Four spin-½ fermions on a ring with two barriers

Four spin-½ fermions (ħ = m = 1) move in the continuum on a ring of circumference 16, with −8 ≤ x ≤ 8, in the potential v(x) = 0.5χ[−4.25, −3.75] + χ[3.5, 4.5], where χ is 1 on its interval and 0 elsewhere. They have the softened dipolar repulsion w(r) = 1/(r² + 1)^(3/2) along the chord r = (16/π)|sin(πΔx/16)|. E is the lowest singlet without flux. What does a flux Φ of half a quantum do?

Bounds, including those on w and one-particle levels, are rounded outwards (lower ones down, upper ones up). Gaps come from the printed numbers.

The lowest one-particle levels are:
Φ | orbital | free wavenumber | energy to first order in v | certified at least
0 | 1 | 0 | 0 + 0.078 | 0.036
0 | 2, 3 | ±(1/8)π | 0.077 + 0.078 ± 0.076 | 0.078, 0.175
0 | 4, 5 | ±(1/4)π | 0.308 + 0.078 ± 0.071 | 0.314, 0.441
0 | 6, 7 | ±(3/8)π | 0.694 + 0.078 ± 0.064 | 0.706, 0.842
½ | 1, 2 | ±(1/16)π | 0.019 + 0.078 ± 0.046 | 0.042, 0.065
½ | 3, 4 | ±(3/16)π | 0.173 + 0.078 ± 0.044 | 0.206, 0.264
Dropping w gives E ≥ 2 × 0.036 + 2 × 0.078 = 0.228, and w ≥ w(16/π) ≥ 0.007 for each of six pairs raises that to 0.270.

A preliminary trial state gives E ≤ 0.69. Bazley's inequality w ≥ P[P(w + c)⁻¹P]⁻¹P − c holds for any projection P and shift c > 0. If P keeps the orbital products with energy under the cutoff 0.69 + 6c, all others stay at or above 0.69, and a finite matrix gives the bound. Projected singly, the pairs in the orbitals (1,1,2,2), even or odd under exchange, would trade means for harmonic means:
pair | number | ⟨w⟩ | 1/⟨1/(w + 0.05)⟩ − 0.05
(1,1) even | 1 | 0.149 | 0.039
(1,2) odd | 3 | 0.148 − 0.133 ≈ 0.015 | 0.012
(1,2) even | 1 | 0.148 + 0.133 ≈ 0.281 | 0.094
(2,2) even | 1 | 0.173 | 0.039
First order is about 0.228 + 0.149 + 3 × 0.015 + 0.281 + 0.173 ≈ 0.876. The cutoff 0.99 keeps 38 singlets and gives 0.571. The best trial state's main configurations in the first eight orbitals have these uncertified weights.
orbitals | energy | in that matrix's lowest state | in the best trial state
(1,1,2,2) | 2 × 0.036 + 2 × 0.078 = 0.228 | 0.8632 | 0.6858
(1,2,3,4) | 0.036 + 0.078 + 0.175 + 0.314 = 0.603 | 0.0378 | 0.0847
(1,1,3,3) | 2 × 0.036 + 2 × 0.175 = 0.422 | 0.0301 | 0.0430
(2,2,3,3) | 2 × 0.078 + 2 × 0.175 = 0.506 | 0.0217 | 0.0406
(1,2,2,5) | 0.036 + 2 × 0.078 + 0.441 = 0.633 | 0.0148 | 0.0319
(1,1,2,6) | 2 × 0.036 + 0.078 + 0.706 = 0.856 | 0.0070 | 0.0197
(1,1,4,4) | 2 × 0.036 + 2 × 0.314 = 0.700 | 0.0050 | 0.0145
all others | – | 0.0204 | 0.0798

Rayleigh–Ritz gives upper bounds, and gaps are relative to w's effect, 0.444.
c | cutoff | states | lower | upper | gap | time
0.05 | 0.99 | 38 | 0.57 | 0.71 | 32% | 0.12 s
0.15 | 1.59 | 121 | 0.636 | 0.684 | 11% | 0.18 s
0.3 | 2.49 | 342 | 0.659 | 0.675 | 3.6% | 0.36 s
0.7 | 4.89 | 1445 | 0.6696 | 0.6724 | 0.63% | 3.3 s
So 0.6696 ≤ E ≤ 0.6724. The trial state has ⟨Σw⟩ ≈ 0.299 and largest natural occupations 1.737, 1.715, 0.311, 0.189.

The same method encloses the other states.
state | bound without w | main orbitals and weight | lower | upper | minus E
lowest triplet at Φ = 0 | 0.325 | (1,1,2,3), 76% | 0.6858 | 0.6906 | [0.0134, 0.0210]
lowest quintet at Φ = 0 | 0.603 | (1,2,3,4), 99% | 0.79189 | 0.79265 | [0.11949, 0.12305]
lowest singlet at Φ = ½ | 0.214 | (1,1,2,2), 72% | 0.6486 | 0.6513 | [−0.0238, −0.0183]
lowest triplet at Φ = ½ | 0.355 | (1,1,2,3), 67% | 0.7117 | 0.7161 | [0.0393, 0.0465]
lowest quintet at Φ = ½ | 0.577 | (1,2,3,4), 99% | 0.76908 | 0.76989 | [0.09668, 0.10029]
The flux lowers the ground state by between 0.0183 and 0.0238. The ground state is a singlet at both fluxes.

Other repulsions give:
w | ground state at Φ = 0 | at Φ = ½ | shift
0.1/(r² + 1)^(3/2) | singlet [0.29172, 0.29224] | singlet [0.27579, 0.27630] | [−0.01645, −0.01542]
0.25/(r² + 1)^(3/2) | singlet [0.3742, 0.3765] | singlet [0.3559, 0.3580] | [−0.0206, −0.0162]
0.5/(r² + 1)^(3/2) | singlet [0.485, 0.496] | singlet [0.4700, 0.4741] | [−0.0260, −0.0109]
1.5/(r² + 1)^(3/2) | singlet or triplet [0.793, 0.807] | singlet [0.773, 0.788] | [−0.034, −0.005]